When does the finite-range well (1 − r²)² first bind in four dimensions, ℓ = 0? Pointwise and averaged bounds

Take H = −∇² − g v(r) (ħ = 1, mass ½) in the continuum in four dimensions, with v(r) = (1 − r²)² for r < 1 and v = 0 beyond. Bound states with ℓ = 0 appear at g = g₁, g₂, …. Write the radial function at zero energy as f, and bound g₁ by iterating from f₀ = 1 − 2r/3. Compare the start 1 − r²/2, and the case of ℓ = 1.

Bounds are rounded outwards (lower ones down, upper ones up), and Temple's parameter ρ is rounded down. Errors and gaps come from the printed numbers.

Let h = Gf be the bounded solution of −h″ − 3h′/r = v f on r ≤ 1 with h′(1) = −2h(1), which joins on to the radial function 1/r² outside. G has a positive kernel and eigenvalues 1/gⱼ, so g₁ lies between the extremes of f/Gf for any positive f (Collatz–Wielandt). Put fₙ₊₁ = Gfₙ.

v f₀ = 1 − 2r/3 − 2r² + 4r³/3 + r⁴ − 2r⁵/3
f₁ = 73/1260 − r²/8 + 2r³/45 + r⁴/12 − 4r⁵/105 − r⁶/48 + 2r⁷/189
f₀/f₁ has an interior minimum just above 16.2 at r ≈ 0.19, and has its maximum (1/3)/(187/15120) = 5040/187 ≈ 26.952 at r = 1. Then f₂, f₃ and f₄ are found in the same way, but not written out.

G is symmetric, so aᵢ₊ⱼ = ∫₀¹ r³ v fᵢ fⱼ dr depends only on i + j, and each aₖ/aₖ₊₁ is a Rayleigh quotient above g₁.
a₀ = 1/4 − 4/15 − 7/27 + 8/21 + 1/72 − 4/27 + 2/45 = 23/1512 ≈ 0.01521164
a₁ = 266377/340540200 ≈ 0.0007822190, a₀/a₁ = 5180175/266377 ≈ 19.44678
a₂ ≈ 0.00004088389, a₁/a₂ ≈ 19.13269
a₃ ≈ 2.143620×10⁻⁶, a₂/a₃ ≈ 19.07236
a₄ ≈ 1.124714×10⁻⁷, a₃/a₄ ≈ 19.05925

Temple's inequality needs a number ρ ≤ g₂. Here Tr G = ∫₀¹ r v dr/2 = 1/12 ≈ 0.083333, so g₁ ≤ a₁/a₂ ≤ 19.14 gives g₂ ≥ 1/(1/12 − 1/19.14) ≥ 32.1. With ρ = 32.1, g₁ ≥ (ρaₖ₊₁ − aₖ)/(ρaₖ₊₂ − aₖ₊₁) if the numerator is positive, and k = 0 gives about 0.00989759/0.000530154. The row for fₙ gives the extremes of fₙ₋₁/fₙ, and then Temple's lower and Rayleigh's upper bound from the unrounded moments up to a₂ₙ, each pair with its relative gap.

iterate | least ratio | greatest | gap/g₁ | Temple | Rayleigh | gap/g₁
f₁ | 16.2 | 27.0 | 57% | 18.66 | 19.133 | 2.5%
f₂ | 18.0 | 19.93 | 10% | 19.040 | 19.0593 | 0.10%
f₃ | 18.76 | 19.23 | 2.5% | 19.05456 | 19.05558 | 0.0054%
f₄ | 18.980 | 19.092 | 0.59% | 19.055316 | 19.055373 | 0.00030%

A validated node count gives 19.0553605 < g₁ < 19.0553606, and g₂ ≈ 81.03. Measured from the middle of that interval, the last step divided the least ratio's error by 3.9 and Rayleigh's by 18. Knowing g₂ ≥ 81 would raise Temple's bound at f₂ to 19.05521, and cut its error from 0.081% to 0.00079%.

Starting instead from f₀ = 1 − r²/2:
v f₀ = 1 − 5r²/2 + 2r⁴ − r⁶/2
f₁ = 7/96 − r²/8 + 5r⁴/48 − r⁶/24 + r⁸/160
f₀/f₁ has its minimum 1/(7/96) = 96/7 ≈ 13.714 at r = 0, and has its maximum (1/2)/(1/60) = 30 at r = 1.
v f₁ = 7/96 − 13r²/48 + 41r⁴/96 − 3r⁶/8 + 31r⁸/160 − 13r¹⁰/240 + r¹²/160
f₂ = 281/67200 − 7r²/768 + 13r⁴/1152 − 41r⁶/4608 + 3r⁸/640 − 31r¹⁰/19200 + 13r¹²/40320 − r¹⁴/35840
f₁/f₂ has its minimum (7/96)/(281/67200) = 4900/281 ≈ 17.438 at r = 0, and has its maximum (1/60)/(53/64512) = 5376/265 ≈ 20.287 at r = 1.
a₀ = 1/4 − 1/2 + 13/32 − 3/20 + 1/48 = 13/480 ≈ 0.02708333
a₁ = 7/384 − 59/1152 + 9/128 − 113/1920 + 61/1920 − 29/2688 + 1/480 − 1/5760 = 11/8064 ≈ 0.001364087, a₀/a₁ = 1092/55 ≈ 19.85455
a₂ = 453329/6386688000 ≈ 0.00007098030, a₁/a₂ = 8712000/453329 ≈ 19.21783
So a₁/a₂ gives g₁ ≤ 19.22, an error of 0.86% instead of 0.41%, and f₁/f₂ lies between 17.4 and 20.3, a gap of 15% instead of 10%.

For ℓ = 1, the radial function is r f, −h″ − 5h′/r = v f with h′(1) = −4h(1), and aᵢ₊ⱼ = ∫₀¹ r⁵ v fᵢ fⱼ dr. From f₀ = 1 − 4r/5:
v f₀ = 1 − 4r/5 − 2r² + 8r³/5 + r⁴ − 4r⁵/5
f₁ = 37/1400 − r²/12 + 4r³/105 + r⁴/16 − 8r⁵/225 − r⁶/60 + 4r⁷/385
f₀/f₁ has an interior minimum just above 35.6 at r ≈ 0.16, and has its maximum (1/5)/(103/55440) = 11088/103 ≈ 107.65 at r = 1. Then f₂ is found in the same way, but not written out.
a₀ = 1/6 − 8/35 − 17/100 + 16/45 − 7/250 − 8/55 + 4/75 = 1223/346500 ≈ 0.003529582
a₁ ≈ 0.000062376427, a₀/a₁ = 90815088/1604927 ≈ 56.58518
a₂ ≈ 1.1732971×10⁻⁶, a₁/a₂ ≈ 53.16337
a₃ ≈ 2.2483988×10⁻⁸, a₂/a₃ ≈ 52.18367
a₄ ≈ 4.3356437×10⁻¹⁰, a₃/a₄ ≈ 51.85848
Tr G² = 13/28800 ≈ 0.00045139 and g₁ ≤ a₁/a₂ ≤ 53.17 allow ρ = 101. Temple's quotient at f₂ is about (1.09759×10⁻⁶)/(2.13060×10⁻⁸), so the moments give 51.51 ≤ g₁ ≤ 51.86, while f₁/f₂ lies between 43.0 and 60.3. These gaps are 0.68% and 33% of the node count's g₁ ≈ 51.68.